The quadrupole moment Θ_xx of thiazolo[5,4-d]thiazole from energy bounds alone

Thiazolo[5,4-d]thiazole, C₄H₂N₂S₂, has the SMILES c1nc2scnc2s1, whose order numbers its heavy atoms. It is held planar, with these (y, z) in Å and their images under (y, z) → (−y, −z): C1 (−0.23, 2.16), N2 (−1.23, 1.31), C3 (−0.69, 0.05), S4 (−1.36, −1.51). Hydrogens lie on the outer bisectors, with C–H = 1.09 Å. Ĥ is the Coulomb Hamiltonian of 10 π electrons (62 more are frozen) in 8 orbitals: π₁² π₂² π₃² π₄² π₅² of Hartree–Fock (RHF) in cc-pVDZ, and the 3 virtual π combinations closest to the STO-3G space. Its rounded integrals define a finite-basis problem, not the continuum one. Energies are in mEh, with totals counted from E(RHF) = −1056.576 Eh. The Fock levels are π₁ −616 (20% each on C3 and C7), π₂ −520 (20% each on C1 and C5), π₃ −441 (30% each on S4 and S8), π₄ −364 (31% each on S4 and S8), π₅ −325 (25% each on C3 and C7), π₆ 164 (25% each on C1 and C5), π₇ 254 (21% each on C1 and C5) and π₈ 332 (30% each on C3 and C7). Percentages are uncertified weights of orbitals on atoms and, below, of vectors in excitations i → a of the RHF determinant (only the largest are listed).

ψ is the lowest of 600 ¹Ag states (in C₂h), and A is the quadrupole moment Θ_xx, ½Σq(3x² − r²) over all charges q, about the centre of nuclear charge (in ea₀²). Operators are projected on these states. Enclose ⟨A⟩ in ψ from the concavity of the lowest energy of Ĥ + λA, using a sharp floor under the second level and these trial states, found anew at each λ in fixed orbitals: Ritz vectors in the Hartree–Fock determinant's Krylov spaces. Bounds are rounded outwards. Widths are taken from the printed bounds; other table entries, intermediate steps and diagnostics use unrounded values.

As exceptions, the worked example's bounds on ⟨A⟩, its δ, each λ* and ratios quoted in the text come from the printed numbers. The Ritz bound U is rounded up, and Temple's L down.

Shell by shell, RHF gives −44.253 (nuclei and frozen electrons) + 2×2.321 (π₁) + 2×5.139 (π₂) + 2×3.974 (π₃) + 2×5.333 (π₄) + 2×3.358 (π₅) ≈ −4.00. A's spectrum lies between A₋ = −15.8 and A₊ = 17.2. With ψ as a trial state, the lowest ¹Ag level of Ĥ + λ(A + 4) obeys E₀(λ) ≤ E₀(0) + λ(⟨A⟩ + 4). So ⟨A⟩ is enclosed by a Ritz bound U ≥ E₀(0) and Temple's L = E − σ²/(β − E) ≤ E₀(±λ), where E and σ are a trial state's mean energy and spread. β is the second level (at λ = 0, 45% π₅ → π₇) rounded down, and is proved by an untimed Cholesky factorization after lifting the lowest state. λ is in mEh per ea₀².

Krylov 4 (4 functions) has U = −75.21. At λ = 10, L = −75.644 − 22.427²/(246 + 75.644) ≈ −77.21, so ⟨A⟩ ≥ −4 + (−77.21 + 75.21)/10 ≈ −4.2. At λ = −10, L = −81.695 − 29.875²/(195 + 81.695) ≈ −84.93, so ⟨A⟩ ≤ −4 + (−75.21 + 84.93)/10 ≈ −3.0.
λ | E | σ | β | L | ⟨A⟩
−50 | −182.62 | 78.7 | −5 | −217.51 | ≤ −1.1
−20 | −95.31 | 36.8 | 156 | −100.72 | ≤ −2.7
−10 | −81.70 | 29.9 | 195 | −84.93 | ≤ −3.0
−5 | −77.58 | 27.0 | 211 | −80.10 | ≤ −3.0
−2 | −75.95 | 25.4 | 219 | −78.15 | ≤ −2.5
0 | −75.21 | 24.5 | 225 | −77.23 | –
2 | −74.75 | 23.8 | 230 | −76.61 | ≥ −4.7
5 | −74.58 | 22.9 | 236 | −76.27 | ≥ −4.3
10 | −75.64 | 22.4 | 246 | −77.21 | ≥ −4.2
20 | −82.79 | 26.0 | 257 | −84.78 | ≥ −4.5
50 | −143.48 | 61.0 | 224 | −153.61 | ≥ −5.6

Summed over excited states, the uncertified curvature −E₀″(0) is χ = 2×1.73²/371 (45% π₃ → π₆) + 2×1.63²/438 (35% π₂ → π₆) + 2×1.20²/475 (9.4% π₂ → π₆) + 2×2.46²/519 (53% π₃ → π₈) + … ≈ 0.0709. If the uncertainty δ = U − L(0) = 2.02 and χ stayed constant, ±λ would give a width of 2δ/λ + χλ, which is least, 1.1, at λ* = √(4.04/0.0709) ≈ 7.5. Of the actual 1.2, rounding aside, about 61% comes from curvature, 30% from the errors of L and the rest from the error of U. Upper bounds E cannot replace L: doing so at λ = ±0.5 would claim [−3.7184, −3.6838], and miss the true −3.6768.

For each trial space, trying round λ in a range set by λ*, the excitation gap and A's spread, and with the width in units of 0.325, the distance from RHF's −4.002 to the uncertified true −3.677:
trial | dimension | ms each | δ | λ* | best λ tried | lower | upper | width
RHF | 1 | <0.1 | 280 | 89 | 50, −20 | −15 | A₊ | 99
Krylov 2 | 2 | 0.6 | 33 | 31 | ±20 | −6.1 | −0.2 | 18
Krylov 4 | 4 | 1 | 2.0 | 7.5 | ±10 | −4.2 | −3.0 | 3.7
Krylov 6 | 6 | 2 | 0.14 | 2.0 | ±2 | −3.81 | −3.53 | 0.86
Krylov 8 | 8 | 2 | 0.016 | 0.67 | ±0.5 | −3.73 | −3.62 | 0.34
Krylov 12 | 12 | 3 | 7.4×10⁻⁵ | 0.046 | ±0.05 | −3.6801 | −3.6735 | 0.020

From Krylov 4 to Krylov 12, δ shrinks 27000-fold and the width 180-fold. The RHF value, −4.00224, is first excluded by Krylov 6, and Krylov 12 proves that correlation in this space raises ⟨A⟩ by 0.3221 to 0.3288 ea₀². ⟨A⟩ is negative, as Krylov 2 is the first to prove. Of the uncertified shift, 0.325, changes of occupation (chiefly π₂ −0.043, π₅ −0.073, π₆ +0.080, π₇ +0.063 and π₈ +0.051) supply 0.211. The other 0.114 is off-diagonal, A_pq times the density matrix, with its largest terms from π₃–π₆ (2×1.37×0.0241 ≈ 0.066), π₂–π₆ (2×1.11×0.0229 ≈ 0.051) and π₅–π₇ (2×1.86×(−0.00639) ≈ −0.024).